A wire network of eight cells at flux 1/3 per square

· 1 · 2 3 ·
· 4 4 2 3 5
6 7 7 · · ·
· 8 · · · ·

Equal digits mark the unit squares of one cell, and thin wires follow the cells' outlines. With f = 1/3 flux quanta per square, bound the lowest eigenvalue λ of (−i d/ds − a)², where a is the vector potential along a wire and junctions are Kirchhoff. In a superconductor, λ sets the Little–Parks shift of Tc.

Bounds are rounded outwards (lower ones down, upper ones up). Percentages come from the printed bounds.

From the picture's lower left corner, the junctions are at A(4, 4), B(1, 3), C(2, 3), D(3, 3), E(5, 3), F(1, 2), G(3, 2), H(4, 2), I(5, 2), J(1, 1), K(2, 1). A ring of length P whose flux is δ from an integer costs at least (2πδ/P)². Share out each wire's kinetic energy among rings:

cells enclosed | wires | P | flux | level | share | share×level ≥
1 | BC BC′ | 4 | 1/3 | π²/36 | 1/4 | 0.0685
2 | AD AH DG GH | 6 | 2/3 | π²/81 | 1/2 | 0.0609
3 | AE AH EI HI | 6 | 2/3 | π²/81 | 1/2 | 0.0609
4 | BC BF CD DG FG | 6 | 2/3 | π²/81 | 1/2 | 0.0609
5 | EI EI′ | 4 | 1/3 | π²/36 | 1/4 | 0.0685
6 | FJ FJ′ | 4 | 1/3 | π²/36 | 1/4 | 0.0685
7 | FG FJ GK JK | 6 | 2/3 | π²/81 | 1/2 | 0.0609
8 | JK JK′ | 4 | 1/3 | π²/36 | 1/4 | 0.0685
1, 2, 3, 4, 7, 8 | AD AE BC′ BF CD EI FJ GH GK HI JK′ | 18 | 10/3 | π²/729 | 1/4 | 0.0033
2, 3, 4, 5, 6, 7 | AD AE BC BF CD EI′ FJ′ GH GK HI JK | 18 | 10/3 | π²/729 | 1/4 | 0.0033

No wire's shares may exceed 1 in all, and each wire collects share×level from every ring through it. The phase θ is for later.

wire | cells beside it | ℓ | θ = 2πf∫x dy | share used | cost per probability
AD | 2 | 2 | −2π | 1 | 0.0609 + 0.0033 + 0.0033 = 0.0675
AE | 3 | 2 | −10π/3 | 1 | 0.0609 + 0.0033 + 0.0033 = 0.0675
AH | 2, 3 | 2 | −16π/3 | 1 | 0.0609 + 0.0609 = 0.1218
BC | 1, 4 | 1 | 0 | 1 | 0.0685 + 0.0609 + 0.0033 = 0.1327
BC′ | 1 | 3 | −2π/3 | 1/2 | 0.0685 + 0.0033 = 0.0718
BF | 4 | 1 | −2π/3 | 1 | 0.0609 + 0.0033 + 0.0033 = 0.0675
CD | 4 | 1 | 0 | 1 | 0.0609 + 0.0033 + 0.0033 = 0.0675
DG | 2, 4 | 1 | −2π | 1 | 0.0609 + 0.0609 = 0.1218
EI | 3, 5 | 1 | −10π/3 | 1 | 0.0609 + 0.0685 + 0.0033 = 0.1327
EI′ | 5 | 3 | −4π | 1/2 | 0.0685 + 0.0033 = 0.0718
FG | 4, 7 | 2 | 0 | 1 | 0.0609 + 0.0609 = 0.1218
FJ | 6, 7 | 1 | −2π/3 | 1 | 0.0685 + 0.0609 + 0.0033 = 0.1327
FJ′ | 6 | 3 | 0 | 1/2 | 0.0685 + 0.0033 = 0.0718
GH | 2 | 1 | 0 | 1 | 0.0609 + 0.0033 + 0.0033 = 0.0675
GK | 7 | 2 | −2π | 1 | 0.0609 + 0.0033 + 0.0033 = 0.0675
HI | 3 | 1 | 0 | 1 | 0.0609 + 0.0033 + 0.0033 = 0.0675
JK | 7, 8 | 1 | 0 | 1 | 0.0609 + 0.0685 + 0.0033 = 0.1327
JK′ | 8 | 3 | 2π/3 | 1/2 | 0.0685 + 0.0033 = 0.0718

The cheapest wire bounds the whole, so λ ≥ 0.0675, set by AD, AE, BF, CD, GH, GK and HI. From above, London's trial state has constant modulus. If its phase winds (0, 1, 1, 1, 0, 0, 1, 0) times around the cells, its loop currents 2πj obey Kirchhoff's equations, with lengths as resistances and winding − flux as the source:

4j₁ − j₄ = −1/3
6j₂ − 2j₃ − j₄ = 1 − 2/3
−2j₂ + 6j₃ − j₅ = 1 − 2/3
−j₁ − j₂ + 6j₄ − 2j₇ = 1 − 2/3
−j₃ + 4j₅ = −1/3
4j₆ − j₇ = −1/3
−2j₄ − j₆ + 6j₇ − j₈ = 1 − 2/3
−j₇ + 4j₈ = −1/3

Thus j ≈ (−0.06317, 0.09444, 0.07633, 0.08064, −0.06425, −0.06843, 0.05963, −0.06843), and Σj×(right side) ≈ 0.1918. Times 4π², over the total length 31, this gives λ ≤ 0.2443. The windings (0, 0, 1, 1, 0, 0, 1, 0) give the next-lowest value, 0.2532.

Solving on each wire gives an exact count. The levels below k² number Σ⌊kℓ/π⌋ plus the negative pivots of the Hermitian matrix with diagonal Σ cot kℓ and off-diagonals −Σexp(iθ)/sin kℓ.

Here every kℓ is below π, so only the pivots count.

k | pivots, A to K | count
0.4676 | 2.21, 4.13, 3.23, 2.48, 1.99, 3.12, 2.63, 2.13, 0.397, 2.73, 0.0074 | 0
0.4677 | 2.21, 4.13, 3.23, 2.48, 1.99, 3.12, 2.63, 2.13, 0.394, 2.72, −0.00048 | 1

The count gives 0.218649 ≤ λ ≤ 0.218744. The rings reach 31% of that upper bound, and London's exceeds it by 12%.

The three methods at this and other fields:

flux f | rings' bound, best shares | λ | London's bound | windings
1/12 | 0.0366 | 0.0629 to 0.0630 | 0.0645 | (0, 0, 0, 0, 0, 0, 0, 0)
1/6 | 0.0766 | 0.142 to 0.143 | 0.198 | (0, 0, 0, 1, 0, 0, 0, 0)
1/4 | 0.105 | 0.200 to 0.201 | 0.241 | (0, 1, 0, 0, 0, 0, 1, 0)
1/3 | 0.0684 | 0.218649 to 0.218744 | 0.245 | (0, 1, 1, 1, 0, 0, 1, 0)
5/12 | 0.0474 | 0.157 to 0.158 | 0.233 | (0, 1, 1, 1, 0, 0, 1, 0)
1/2 | 0.0844 | 0.141 to 0.142 | 0.326 | (0, 1, 1, 1, 1, 0, 1, 1)